Where Temple's bound loses for ¹Σ⁺, ³Σ⁺ and ³Π in BeHeH⁵⁺ (line with spacings R and 2R, R = 1 bohr)

Two electrons move in the continuum around fixed nuclei: H, He and Be lie on a line in that order, with spacings R and 2R, where R = 1. In atomic units Ĥ = h₁ + h₂ + 1/r₁₂, with h = −∇²/2 − 1/r_H − 2/r_He − 4/r_Be. Energies omit the nuclear repulsion, 2/1 + 8/2 + 4/3 ≈ 7.333. The point group is C∞v, of whose rotations about the z axis only multiples of 45° are used to sort the states. In each of the sectors ¹Σ⁺ (totally symmetric), ³Σ⁺ and ³Π (transforming like x), the levels are E₀ ≤ E₁ ≤ …, with each multiplet counted once. How is a trial function's residual spread over kinetic energy, and what does weighting it gain?

Bounds are rounded outwards (lower ones and ρ down, upper ones up), and gaps and percentages come from the printed numbers. Gaps, w and w·m are rounded up, and shares of ‖r‖² down.

Certified lower bounds on the levels of h include −9.342 (1σ), −4.994 (2σ), −3.495 (3σ), −3.313 (1π), −3.001 (4σ), −2.510 (2π) and −1.768 (3π). Their sums bound the levels of Ĥ, as the repulsion is positive. Bazley's projection, 1/r₁₂ ≥ (Q r₁₂ Q)⁻¹ with Q spanned by the pairs of 37 orbitals, restores part of it:

sector | some low configurations without repulsion | Bazley's E₀ ≥ | Bazley's E₁ ≥
¹Σ⁺ | (1σ)² −18.684, 1σ 2σ −14.336, 1σ 3σ −12.837 | −16.558 | −13.810
³Σ⁺ | 1σ 2σ −14.336, 1σ 3σ −12.837, 1σ 4σ −12.343 | −13.819 | −12.127
³Π | 1σ 1π −12.655, 1σ 2π −11.852, 1σ 3π −11.110 | −11.871 | −11.323

For a normalized ψ of K symmetrized correlated Gaussians, λ = ⟨Ĥ⟩ is an upper bound and r = (Ĥ − λ)ψ is the residual. If λ < ρ ≤ E₁, then (Ĥ − E₀)(Ĥ − ρ) ≥ 0, which gives Temple's E₀ ≥ λ − ‖r‖²/(ρ − λ). Even with half its kinetic energy, h is certified to stay above −19.7. So with T the electrons' kinetic energy and any s > 0, Ĥ + c ≥ (T + s)/2 for c = 39.4 + s/2. Dividing the product by Ĥ + c discounts the residual's short wavelengths, and gives the weighted bound E₀ ≥ λ − μ(ρ + c)/(ρ − λ) for a certified μ ≥ 2⟨r|(T + s)⁻¹|r⟩. Both norms are rounded up far enough to cover the rounding of λ.

Both norms come from m(t) = ⟨r|exp(−tT)|r⟩, in which kinetic energies above about 1/t are damped: ‖r‖² = m(0), and μ must be at least 2∫exp(−st)m(t)dt over t > 0. That integrand is convex, so trapezoids overestimate it, and any μ ≥ Σ w·m will do. The weight w is exp(−st) times the lengths of the intervals beside t, with 2/s for the unbounded one. Each sector's first table has m for several bases, and that sum for the largest, all rounded up. Its second compares some smaller bases' gaps with their error, estimated by the height δ of their λ above the best one.

¹Σ⁺ has ρ = −13.81, s = 10 and c = 44.4:

t | m, K = 8 | m, K = 32 | m, K = 128 | w | w·m
0 | 39.6 | 6.46 | 1.25 | 2.00×10⁻⁷ | 2.50×10⁻⁷
2×10⁻⁷ | not computed | not computed | 0.122 | 1.00×10⁻⁶ | 1.22×10⁻⁷
1×10⁻⁶ | not computed | not computed | 0.0179 | 4.80×10⁻⁶ | 8.60×10⁻⁸
5×10⁻⁶ | not computed | 0.809 | 0.00375 | 1.90×10⁻⁵ | 7.13×10⁻⁸
2×10⁻⁵ | 21.6 | 0.257 | 0.00133 | 9.50×10⁻⁵ | 1.27×10⁻⁷
0.0001 | 9.40 | 0.0758 | 0.000375 | 0.000480 | 1.80×10⁻⁷
0.0005 | 2.14 | 0.0221 | 0.000109 | 0.00190 | 2.08×10⁻⁷
0.002 | 0.628 | 0.00680 | 3.56×10⁻⁵ | 0.00932 | 3.32×10⁻⁷
0.01 | 0.107 | 0.00156 | 7.29×10⁻⁶ | 0.0435 | 3.18×10⁻⁷
0.05 | 0.0178 | 0.000290 | 9.15×10⁻⁷ | 0.116 | 1.07×10⁻⁷
0.2 | 0.00337 | 4.82×10⁻⁵ | 9.72×10⁻⁸ | 0.0474 | 4.61×10⁻⁹

The sum is at most 1.81×10⁻⁶. With μ = 1.81×10⁻⁶ and λ = −16.3338924 the gap is 1.81×10⁻⁶·30.59/2.5238924 ≤ 0.0000220, against Temple's 1.25/2.5238924 ≤ 0.496. So E₀ ∈ [−16.3339144, −16.3338924].

K | λ | δ | ‖r‖² | μ | Temple gap/δ | weighted gap/δ
2 | −15.993 | 0.341 | 119 | 0.711 | 160 | 29
4 | −16.242 | 0.0919 | 83.2 | 0.200 | 372 | 27
8 | −16.323 | 0.0109 | 39.6 | 0.0242 | 1446 | 27
16 | −16.3324 | 0.00149 | 17.4 | 0.00303 | 4630 | 25
32 | −16.33375 | 0.000142 | 6.46 | 0.000318 | 18026 | 27

³Σ⁺ has ρ = −12.127, s = 10 and c = 44.4:

t | m, K = 16 | m, K = 64 | m, K = 256 | w | w·m
0 | 17.3 | 3.42 | 0.810 | 2.00×10⁻⁷ | 1.62×10⁻⁷
2×10⁻⁷ | not computed | not computed | 0.107 | 1.00×10⁻⁶ | 1.07×10⁻⁷
1×10⁻⁶ | not computed | not computed | 0.0216 | 4.80×10⁻⁶ | 1.04×10⁻⁷
5×10⁻⁶ | not computed | 0.575 | 0.00501 | 1.90×10⁻⁵ | 9.52×10⁻⁸
2×10⁻⁵ | not computed | 0.279 | 0.00171 | 9.50×10⁻⁵ | 1.63×10⁻⁷
0.0001 | 3.51 | 0.0804 | 0.000627 | 0.000480 | 3.01×10⁻⁷
0.0005 | 1.69 | 0.0226 | 0.000242 | 0.00190 | 4.60×10⁻⁷
0.002 | 0.622 | 0.00701 | 9.19×10⁻⁵ | 0.00932 | 8.57×10⁻⁷
0.01 | 0.128 | 0.00141 | 2.01×10⁻⁵ | 0.0435 | 8.75×10⁻⁷
0.05 | 0.0195 | 0.000262 | 2.30×10⁻⁶ | 0.116 | 2.67×10⁻⁷
0.2 | 0.00343 | 4.44×10⁻⁵ | 2.49×10⁻⁷ | 0.0474 | 1.19×10⁻⁸

The sum is at most 3.41×10⁻⁶. With μ = 3.41×10⁻⁶ and λ = −13.8085629 the gap is 3.41×10⁻⁶·32.273/1.6815629 ≤ 0.0000655, against Temple's 0.810/1.6815629 ≤ 0.482. So E₀ ∈ [−13.8086284, −13.8085629].

K | λ | δ | ‖r‖² | μ | Temple gap/δ | weighted gap/δ
2 | −13.272 | 0.537 | 78.6 | 0.755 | 128 | 40
4 | −13.647 | 0.162 | 56.9 | 0.249 | 231 | 33
8 | −13.761 | 0.0476 | 38.6 | 0.0804 | 496 | 33
16 | −13.798 | 0.0106 | 17.3 | 0.0204 | 977 | 37
32 | −13.8072 | 0.00136 | 10.6 | 0.00289 | 4639 | 41

³Π has ρ = −11.323, s = 10 and c = 44.4 (its Gaussians also reach ³Φ, which Bazley's bound puts above −10.502):

t | m, K = 16 | m, K = 64 | m, K = 256 | w | w·m
0 | 18.3 | 3.58 | 1.22 | 1.00×10⁻⁶ | 1.22×10⁻⁶
1×10⁻⁶ | not computed | not computed | 0.0799 | 5.00×10⁻⁶ | 4.00×10⁻⁷
5×10⁻⁶ | not computed | 0.518 | 0.0237 | 1.90×10⁻⁵ | 4.51×10⁻⁷
2×10⁻⁵ | not computed | 0.207 | 0.00925 | 9.50×10⁻⁵ | 8.79×10⁻⁷
0.0001 | 3.33 | 0.0574 | 0.00318 | 0.000480 | 1.53×10⁻⁶
0.0005 | 1.16 | 0.0195 | 0.00113 | 0.00190 | 2.15×10⁻⁶
0.002 | 0.386 | 0.00750 | 0.000441 | 0.00932 | 4.12×10⁻⁶
0.01 | 0.0820 | 0.00160 | 0.000129 | 0.0435 | 5.62×10⁻⁶
0.05 | 0.0181 | 0.000259 | 2.39×10⁻⁵ | 0.116 | 2.78×10⁻⁶
0.2 | 0.00319 | 3.74×10⁻⁵ | 3.00×10⁻⁶ | 0.0474 | 1.43×10⁻⁷

The sum is at most 1.93×10⁻⁵. With μ = 1.93×10⁻⁵ and λ = −11.85032 the gap is 1.93×10⁻⁵·33.077/0.52732 ≤ 0.00122, against Temple's 1.22/0.52732 ≤ 2.32. So E₀ ∈ [−11.85154, −11.85032].

K | λ | δ | ‖r‖² | μ | Temple gap/δ | weighted gap/δ
2 | −11.477 | 0.373 | 72.6 | 0.538 | 1264 | 310
4 | −11.721 | 0.129 | 52.2 | 0.162 | 1017 | 104
8 | −11.812 | 0.0383 | 32.3 | 0.0566 | 1725 | 100

At most 2.72 m(t) of ‖r‖² can lie at kinetic energies T < 1/t, so the rest lies higher. That share is shown for the largest basis, using a lower bound on its ‖r‖². The table also gives the factors by which the error and the two norms fall as K grows, and the enclosure's width relative to the ionization energy (the ion's ground energy, from a separate trial function, less this level's upper bound: −9.337 + 16.333 = 6.996 for ¹Σ⁺, −9.337 + 13.808 = 4.471 for ³Σ⁺, −9.337 + 11.850 = 2.513 for ³Π).

sector | share of ‖r‖² | K | δ falls by | μ by | ‖r‖² by | width | seconds for the largest basis
¹Σ⁺ | 1 − 2.72·0.122/1.24 ≥ 73% at T > 5000000 | 8 → 32 | 77 | 76 | 6.1 | 0.00031% | 12
³Σ⁺ | 1 − 2.72·0.0216/0.809 ≥ 92% at T > 1000000 | 8 → 32 | 35 | 28 | 3.6 | 0.0015% | 39
³Π | 1 − 2.72·0.0799/1.21 ≥ 82% at T > 1000000 | 2 → 8 | 9.7 | 9.5 | 2.2 | 0.049% | 64